Moment hierarchy for the spin-1/2 Heisenberg model on a modulated pyrochlore lattice, J = (0.8, 0.4, 0.6, 1)

Spins 1/2 sit on an infinite pyrochlore lattice with a periodic pattern of couplings. Its 3D cell has eight sites (A1 to A8), and A6(0,0,1) is A6 shifted by (0,0,1) cells. Each cell's 24 bonds form four symmetry classes:
class 1, J₁ = 0.8: A1–A2, A3–A4, A5–A6(0,0,1), A7–A8 (making dimers)
class 2, J₂ = 0.4: A1–A4, A1–A4(1,0,0), A2–A7, A2–A7(0,1,0), A3–A5, A3–A5(0,1,0), A6–A8, A6–A8(−1,0,0) (making chains)
class 3, J₃ = 0.6: A1–A5, A2–A6, A3–A8(−1,1,1), A4–A7(−1,1,0) (making dimers)
class 4, J₄ = 1: A1–A3, A1–A7(0,1,0), A2–A4(1,0,0), A2–A8, A3–A6(0,1,1), A4–A5, A5–A8(−1,0,1), A6–A7 (making chains)
H = Σ J Sᵢ·Sⱼ counts each bond once, with ħ = 1. Bound the ground-state energy per site, e.

Bounds and proved ranges are rounded outwards (lower ends down, upper ends up), and a tiny safety margin can shift even round values. Gaps and percentages come from the printed numbers.

Let c₁, c₂, c₃, c₄ be the means of ⟨S·S⟩ over each class. Then e = 0.4 c₁ + 0.4 c₂ + 0.3 c₃ + c₄. Squares give a first bound. Their four-spin terms cancel by S×S = iS, and an unbonded pair is given its extreme S·S.
Let S be A1's spin, and L₁ the spin of A2, L₂ the sum over A4, A4(1,0,0), L₃ the spin of A5 and L₄ the sum over A3, A7(0,1,0). For U = −2.32 S − 0.36 L₁ − 0.1 L₂ − 0.25 L₃ − 0.5 L₄ + iS×(0.72 L₁ + 0.2 L₂ + 0.5 L₃ + L₄) and V = 1.16 + S·(0.72 L₁ + 0.2 L₂ + 0.5 L₃ + L₄),
  0 ≤ U†·U + V² = 5.3824 + 5.6448 S·L₁ + 1.776 S·L₂ + 4.14 S·L₃ + 7.28 S·L₄ + 0.5184 L₁² + 0.288 L₁·L₂ + 0.72 L₁·L₃ + 1.44 L₁·L₄ + 0.04 L₂² + 0.2 L₂·L₃ + 0.4 L₂·L₄ + 0.25 L₃² + L₃·L₄ + L₄².
On average S·L₁ = c₁, S·L₂ = 2c₂, S·L₃ = c₃, S·L₄ = 2c₄, L₁² = 0.75, L₁·L₂ ≤ 0.25 + c₄, L₁·L₃ ≤ 0.25, L₁·L₄ ≤ 0.25 + c₂, L₂² ≤ 2, L₂·L₃ ≤ 0.25 + c₄, L₂·L₄ ≤ 0.5 + c₁ + c₃, L₃² = 0.75, L₃·L₄ ≤ 0.25 + c₂ and L₄² ≤ 2, so 6.0448 c₁ + 5.992 c₂ + 4.54 c₃ + 15.048 c₄ ≥ −9.1507.
Multiplying by 0.06645 gives e ≥ −0.60807 + R, with the remainder R = −0.00168 c₁ + 0.00184 c₂ − 0.00169 c₃ + 0.00007 c₄ (rounded away from zero). Since c₁ ≤ 1/4, c₂ ≥ −3/4, c₃ ≤ 1/4 and c₄ ≥ −3/4, R ≥ −0.00228. So e ≥ −0.6104.

Any state bounds e from above. These repeat a unit along the given cell vectors, perhaps with commuting or disjoint gates on top, so that interval arithmetic can evaluate them on the infinite lattice.
optimized unit | repeated by | e ≤
eight unentangled spins | (1,0,0) (0,1,0) (0,0,1) | −0.325 + 10⁻⁶
eight spins with 24 commuting gates exp(−iθSᶻSᶻ), one a bond, in local axes | (1,0,0) (0,1,0) (0,0,1) | −0.4696
one 16-site cluster | (1,0,0) (0,1,0) (0,0,2) | −0.4506
one 16-site cluster joined by four 4-site gates | (1,0,0) (0,1,1) (0,1,−1) | −0.4866

The matrix ⟨P†Q⟩ over any list of operators is positive semidefinite in every state. A ground state averaged over symmetries keeps its energy, so entries can be equated under translations and 8 point operations, and many vanish or coincide by spin symmetries and time reversal. Optimizing over the remaining entries, or moments, is a semidefinite program, whose dual certificate is verified in interval arithmetic. The list is centred on A1, with 1 included, and reach is the sum of an operator's sites' distances from the centre, in bonds. For example, with A1, A2, A4 as sites 0 to 2, the matrix's real part, summed over components, includes
P \ Q | S₀ | S₁ | S₂ | iS₀×S₁ | iS₀×S₂
S₀ | 3/4 | c₁ | c₂ | −c₁ | −c₂
S₁ | c₁ | 3/4 | ⟨S₁·S₂⟩ | c₁ | 0
S₂ | c₂ | ⟨S₁·S₂⟩ | 3/4 | 0 | c₂
iS₀×S₁ | −c₁ | c₁ | 0 | 3/8 − (1/2)c₁ | (1/2)⟨S₁·S₂⟩
iS₀×S₂ | −c₂ | 0 | c₂ | (1/2)⟨S₁·S₂⟩ | 3/8 − (1/2)c₂

rung | operators added (how many) | moments | e ≥ | relative gap to −0.4866 | uncertified c₁, c₂, c₃, c₄ | seconds
1 | Sᵢ to reach 1 (7) | 13 | −0.9751 | 100% | −0.750, 0.750, −0.750, −0.750 | <0.1
2 | Sᵢ to reach 2 (25) | 79 | −0.9751 | 100% | −0.750, 0.750, −0.750, −0.750 | <0.1
3 | Sᵢ·Sⱼ on bonds to reach 2 (12) | 109 | −0.6339 | 30% | −0.326, 0.205, −0.269, −0.505 | <0.1
4 | Sᵢ×Sⱼ on bonds to reach 3 (30) | 487 | −0.5390 | 11% | −0.291, 0.158, −0.227, −0.418 | 0.2
5 | rank-2 SᵢSⱼ on bonds to reach 2 (12) | 487 | −0.5390 | 11% | −0.291, 0.158, −0.227, −0.418 | 0.2
6 | products of spins two steps apart to reach 2 (81) | 1339 | −0.5337 | 9.7% | −0.279, 0.145, −0.211, −0.417 | 2
7 | three-spin products to reach 2 (60) | 1339 | −0.5258 | 8.1% | −0.274, 0.156, −0.220, −0.413 | 2
8 | Sᵢ to reach 3 (73); Sᵢ·Sⱼ on bonds to reach 3 (30); rank-2 SᵢSⱼ on bonds to reach 3 (30); three-spin products to reach 3 (140) | 4315 | −0.5178 | 6.4% | −0.272, 0.160, −0.218, −0.407 | 25
Rank 2 is the symmetric traceless part of the tensor product, and pairs two steps apart get all three products. Three-spin products live on connected triples, as Sᵢ(Sⱼ·Sₖ) and Sᵢ·(Sⱼ×Sₖ). The levels of a two-arm star require 2c₄ ≥ −1, but rungs 1, 2 and 3 have −1.500, −1.500 and −1.010. Rung 4 has −0.836.

Starting from rung 7's −0.5258, each group of operators is either dropped or extended by one shell, and the extensions' gains were used to choose rung 8:
operators | e ≥ if dropped | next reach (how many) | moments | e ≥ if extended
Sᵢ | −0.5402 | 3 (73) | 2836 | −0.5239
Sᵢ·Sⱼ on bonds | −0.5258 | 3 (30) | 1621 | −0.5255
Sᵢ×Sⱼ on bonds | −0.5391 | 4 (48) | 2215 | −0.5252
rank-2 SᵢSⱼ on bonds | −0.5258 | 3 (30) | 1621 | −0.5258
products of spins two steps apart | −0.5301 | not run | – | –
three-spin products | −0.5337 | 3 (140) | 2050 | −0.5194
Dropping Sᵢ costs most, 0.0144 or 37% of that rung's gap. Of the extensions that were run, that of three-spin products gains most, 0.0064 or 16% of that rung's gap. Adding Sᵢ·Sⱼ on bonds gained 0.3412 at first, but none of that is lost by dropping them now.

Rung 8 raises the −0.6104 worked out above to −0.5178, with a separate certificate that isn't printed. So −0.5178 ≤ e ≤ −0.4866, which is 0.1616 to 0.1928 below the unentangled state's −0.325. Diagonalizing 16 sites with periods (1,1,0) (1,−1,0) (0,0,1) gives an uncertified −0.5348, which the lower bound rules out for the infinite lattice. Minimizing and maximizing a mean under rung 7 and e ≤ −0.4866 bounds it too.
symmetry-averaged mean | rung 8, uncertified | best trial state | proved range
c₁ | −0.272 | −0.273 | −0.509 to −0.012
c₂ | 0.160 | 0.174 | −0.043 to 0.236
c₃ | −0.218 | −0.210 | not run
c₄ | −0.407 | −0.384 | −0.472 to −0.264
S·S on A1–A6 (2 steps) | 0.135 | not run | −0.205 to 0.240
S·S on A1–A7 (2 steps) | −0.121 | not run | −0.296 to 0.174
S·S on A1–A1(0,1,0) (3 steps) | 0.124 | not run | ≥ −0.302
S·S on A1–A8(−1,0,0) (3 steps) | 0.148 | not run | not run
S·S on A1–A1(0,0,1) (4 steps) | 0.191 | not run | not run

At other values of J₂, rung 7 and a state with commuting gates, its repeating unit and angles chosen afresh for each row, give these bounds, beside the rung's uncertified means:
J₂ | e ≥ | e ≤ | relative gap | c₁ | c₂ | c₃ | c₄ | S·S on A1–A6
−0.2 | −0.6405 | −0.5927 | 8.1% | −0.32 | 0.21 | −0.28 | −0.38 | 0.19
0 | −0.5993 | −0.5503 | 8.9% | −0.32 | 0.20 | −0.27 | −0.39 | 0.18
0.2 | −0.5605 | −0.5091 | 10% | −0.30 | 0.19 | −0.25 | −0.40 | 0.16
0.6 | −0.5014 | −0.4327 | 16% | −0.19 | 0.07 | −0.14 | −0.42 | 0.08
0.8 | −0.5120 | −0.4366 | 17% | 0.04 | −0.19 | 0.07 | −0.40 | 0.03
1.2 | −0.6377 | −0.5608 | 14% | 0.13 | −0.39 | 0.14 | −0.27 | 0.09